Ground state of 28 particles with the Coulomb repulsion 1/r on a spherical cap

28 identical classical particles lie on the part z ≥ −1/2 of the sphere ρ² + z² = 1 (ρ is the distance from the z axis). Each of the 378 pairs adds v = 1/r, with r the straight-line distance. Enclose the lowest energy E₀ over all configurations.

Bounds, including the cost of any other n, are rounded outwards (lower ones down, upper ones up). Gaps come from the printed bounds.

The tangent in r² at r = 1.44 gives v ≥ 1.0416 − 0.16745r² (rounded outwards). All points lie in a ball of squared radius 1, so Σ_pairs r² ≤ 784, and E₀ ≥ 262.4. A regular 28-gon at ρ = 1 has the distances 0.224, 0.445, 0.661, 0.868, 1.064, 1.247, 1.414, 1.564, 1.693, 1.802, 1.888, 1.95, 1.987, 2. Unrounded, they give v = 4.47, 2.25, 1.51, 1.15, 0.940, 0.802, 0.707, 0.640, 0.591, 0.555, 0.530, 0.513, 0.503, 0.500, so E₀ ≤ 432.

The best of 600 numerical descents (point group Cs), with its particles grouped by place on the meridian, and with distances and energies from the unrounded positions:
particles | ρ | z | azimuths φ (°) | nearest r | Σv within
2 | 0.27 to 0.33 | 0.94 to 0.96 | 89 269 | 0.599 | 1.6691
7 | 0.68 to 0.84 | 0.53 to 0.73 | 39 89 139 190 242 296 348 | 0.63 to 0.64 | 21.0344
9 | 0.99 to 1 | 0.06 to 0.14 | 24 65 114 155 192 229 269 310 347 | 0.59 to 0.67 | 30.1487
10 | 0.866 | −0.5 | 0 36 72 107 142 178 214 251 287 324 | 0.52 to 0.54 | 44.6103
Pairs between rows add 17.1871 (1 with 2), 13.5611 (1 with 3), 11.7074 (1 with 4), 55.2178 (2 with 3), 45.4592 (2 with 4), 76.2814 (3 with 4). The total, verified and rounded up, gives E₀ ≤ 316.877.

Let K(x, x′) = Σ_m K_m(s, s′) cos m(φ − φ′), s being the place on the meridian. If each K_m is a positive semidefinite form in a few functions of s, then Σ_ij K, with i = j included, is a sum of squares. Subtracting it and sharing the one-body terms among the pairs gives E₀ ≥ 378 min [v − 2K(x, x′) + W(x) + W(x′)] with W = −K(x, x)/27. With functions adapted to the trial configuration above, a semidefinite program picks K at sampled positions, and the minimum is then bounded rigorously on small cells that cover all positions. Its dual, the relaxed optimum, is a pair distribution that no configuration need have. The table gives its (uncertified) particle count and mean z in zones cut midway between the rows above. Gaps are relative to 28a|v′(a)| = 45.8, with a = 0.611 the median nearest distance.
functions for m = 0, 1, … | relaxed optimum | lower bound | gap | seconds
4 3 2 1 | 1.52 at 0.98, 11.5 at 0.51, 0.67 at 0.14, 14.31 at −0.5 | 298.4 | 40% | 6.5
5 4 3 3 2 1 | 3.4 at 0.9, 8.53 at 0.45, 3.79 at 0.1, 12.28 at −0.5 | 310.28 | 14% | 7.4
7 6 5 5 4 3 3 1 1 | 1.26 at 0.97, 6.97 at 0.67, 8.56 at 0.16, 11.21 at −0.5 | 315.55 | 2.9% | 8.0
10 9 8 7 7 6 5 5 4 3 2 1 1 | 1.91 at 0.95, 6.8 at 0.65, 9.02 at 0.11, 10.27 at −0.5 | 316.687 | 0.41% | 15
12 11 10 9 9 8 7 7 6 5 5 4 3 2 1 | 1.93 at 0.95, 6.87 at 0.65, 8.99 at 0.1, 10.21 at −0.5 | 316.747 | 0.28% | 27

A harmonic costs nothing on a thin ring where its own sum vanishes. On the trial's largest row, the unrounded angles give Σ_ij cos m(φ − φ′) = 0.01, 0.0003, 0.004, 0.01, 0.003, 0.02, 0.03, 0.01, 0.78, 97.83, 1.2, 0.004, 0.05, 0.14 for m = 1 to 14. Of the best kernel's gap of 0.130 (with shares from unrounded values), 37% is the trial's Σ_ij K, led by m = 7 (7%), m = 0 (6%), m = 1 (6%) and m = 9 (5%). Passing from sampled positions to whole cells loses 36%, and the rest is pairs above the minimum.

The number n of particles with z > cos(7π/12) ≈ −0.259 is 18 in the trial and 17.79 in the best kernel's relaxed optimum. Once n is fixed, pairs with two, one or no particles there can have separate minima. For n = 18 a new kernel gives 153 × 0.841307 + 180 × 0.836511 + 45 × 0.832701 ≥ 316.763. One more kernel is made for n = 0 to 17 together and one for n = 19 to 28 together (98 s in all), and each n takes the best bound from any kernel, the earlier ones included:
n | E, at least
0 to 15 | 317.675
16 | 317.281
17 | 316.887
18 | 316.763
19 | 317.106
20 | 317.599
21 to 28 | 318.074
Every ground state thus has n = 18, and any other n costs at least 0.01 more. In all, 316.763 ≤ E₀ ≤ 316.877, a gap of 0.25% against the tangent's 119%.